The hyperfine ground state of a vacancy with 27 nuclei

A spin 1, S₁, has H = Σ A S₁·I (model values, MHz) with 6 × ¹⁴N (I = 1, A = 40), 3 × ¹¹B (I = 3/2, A = 24), 3 × ¹⁴N (I = 1, A = 8), 3 × ¹⁴N (I = 1, A = 6), 6 × ¹¹B (I = 3/2, A = 4) and 6 × ¹⁴N (I = 1, A = 1). Bound the lowest energy E₀.

Bounds are rounded outwards (lower ones down, upper ones up), term by term in the sums for δ. Errors come from the printed bounds.

E₀ is at least the sum of the minima of H's parts, and for spins a ≤ b a dot product lies between −a(b+1) and ab. Nucleus by nucleus, E₀ ≥ −6×40×1×(1 + 1) − 3×24×1×(3/2 + 1) − 3×8×1×(1 + 1) − 3×6×1×(1 + 1) − 6×4×1×(3/2 + 1) − 6×1×1×(1 + 1) = −816.

Call the groups' total spins S₂ to S₇. A star of bonds has no sign problem, so by Perron–Frobenius the ground state has each at its largest size, K = 6×1 = 6 for S₂, 3×3/2 = 9/2 for S₃, 3×1 = 3 for S₄, 3×1 = 3 for S₅, 6×3/2 = 9 for S₆ and 6×1 = 6 for S₇. Lieb–Mattis gives its total spin, S = |6 + 9/2 + 3 + 3 + 9 + 6 − 1| = 61/2. The collinear state gives E₀ ≤ −1×(40×6 + 24×9/2 + 8×3 + 6×3 + 4×9 + 1×6) = −432, and group by group E₀ ≥ −40×1×(6 + 1) − 24×1×(9/2 + 1) − 8×1×(3 + 1) − 6×1×(3 + 1) − 4×1×(9 + 1) − 1×1×(6 + 1) = −515.

Slice the couplings into nested layers, each with one coupling to a sum of spins S(…):
  16 S₁·S₂ ≥ −16×1×(6 + 1) = −112
  16 S₁·S(2,3) ≥ −16×1×(21/2 + 1) = −184
  2 S₁·S(2,3,4) ≥ −2×1×(27/2 + 1) = −29
  2 S₁·S(2,3,4,5) ≥ −2×1×(33/2 + 1) = −35
  3 S₁·S(2…6) ≥ −3×1×(51/2 + 1) = −79.5
  S₁·S(2…7) ≥ −1×1×(63/2 + 1) = −32.5
So E₀ ≥ −472.

Split S₁ into 2 spins 1/2, and minimize each alone. For spin 1/2 and A > 0 the ground state has every group up and the central spin down, mixed with single flip-flops. Its energy is −ΣAK/2 − δ, where the secular equation reads δ = Σ A²K/(2ΣAK + 2δ − A). Here 2ΣAK = 864 and A²K = 40²×6 = 9600, 24²×9/2 = 2592, 8²×3 = 192, 6²×3 = 108, 4²×9 = 144, 1²×6 = 6. The right side falls with δ, so upper and lower bounds alternate, starting from half the largest A:
  δ ≤ 20 gives δ ≥ 9600/864 + 2592/880 + 192/896 + 108/898 + 144/900 + 6/903 ≥ 11.11 + 2.94 + 0.21 + 0.12 + 0.16 + 0.006 = 14.546
  δ ≥ 14.546 gives δ ≤ 9600/853.092 + 2592/869.092 + 192/885.092 + 108/887.092 + 144/889.092 + 6/892.092 ≤ 11.26 + 2.99 + 0.22 + 0.13 + 0.17 + 0.007 = 14.777
  δ ≤ 14.777 gives δ ≥ 9600/853.554 + 2592/869.554 + 192/885.554 + 108/887.554 + 144/889.554 + 6/892.554 ≥ 11.247 + 2.98 + 0.216 + 0.121 + 0.161 + 0.006 = 14.731
  δ ≥ 14.731 gives δ ≤ 9600/853.462 + 2592/869.462 + 192/885.462 + 108/887.462 + 144/889.462 + 6/892.462 ≤ 11.249 + 2.982 + 0.217 + 0.122 + 0.162 + 0.007 = 14.739
So E₀ ≥ −2×(864/4 + 14.739) = −461.478.

From above, couple spins of sizes a and b to c (a ⊗ b → c), step by step. In a coupled state Sᵢ acts as gᵢS(X) (projection theorem), with g = 1 at first. Joining X to Y adds the energy G times the product S(X)·S(Y), where G = Σ A gᵢgⱼ over the bonds between them:
  Align S(2,3) to 21/2: g = 3/7 for spin 9/2 and 4/7 for spin 6.
  Align S(4,5,6,7) to 21: g = 1/7 for spin 3, 2/7 for spin 6 and 3/7 for spin 9.
  S₁ with S(2,3), 1 ⊗ 21/2 → 19/2: product (99.75 − 2 − 120.75)/2 = −11.5, G = 40×(4/7) + 24×(3/7) = 232/7, energy −2668/7; g scales by (2 − 11.5)/99.75 = −2/21 and 23/21.
  S(1,2,3) with S(4,5,6,7), 19/2 ⊗ 21 → 61/2: product (960.75 − 99.75 − 462)/2 = 199.5, G = 8×(−2/21)×(1/7) + 6×(−2/21)×(1/7) + 4×(−2/21)×(3/7) + 1×(−2/21)×(2/7) = −8/21, energy −76.
So E₀ ≤ −2668/7 − 76 = −3200/7, with S = 61/2.

Diagonalizing 28 states certifies −461.26 ≤ E₀ ≤ −461.25 MHz. Measured from the upper end, and relative to the 29.25 that it gains below the collinear state, the errors are 1213% for nuclei, 184% for groups, 37% for layers, 0.78% for δ and 14% for the coupled state. At total Sᶻ = 61/2, ⟨Sᶻ⟩ ≈ −0.932 for S₁, 5.949 for S₂, 4.486 for S₃, 2.999 for S₄, 2.999 for S₅, 8.999 for S₆ and 6.000 for S₇.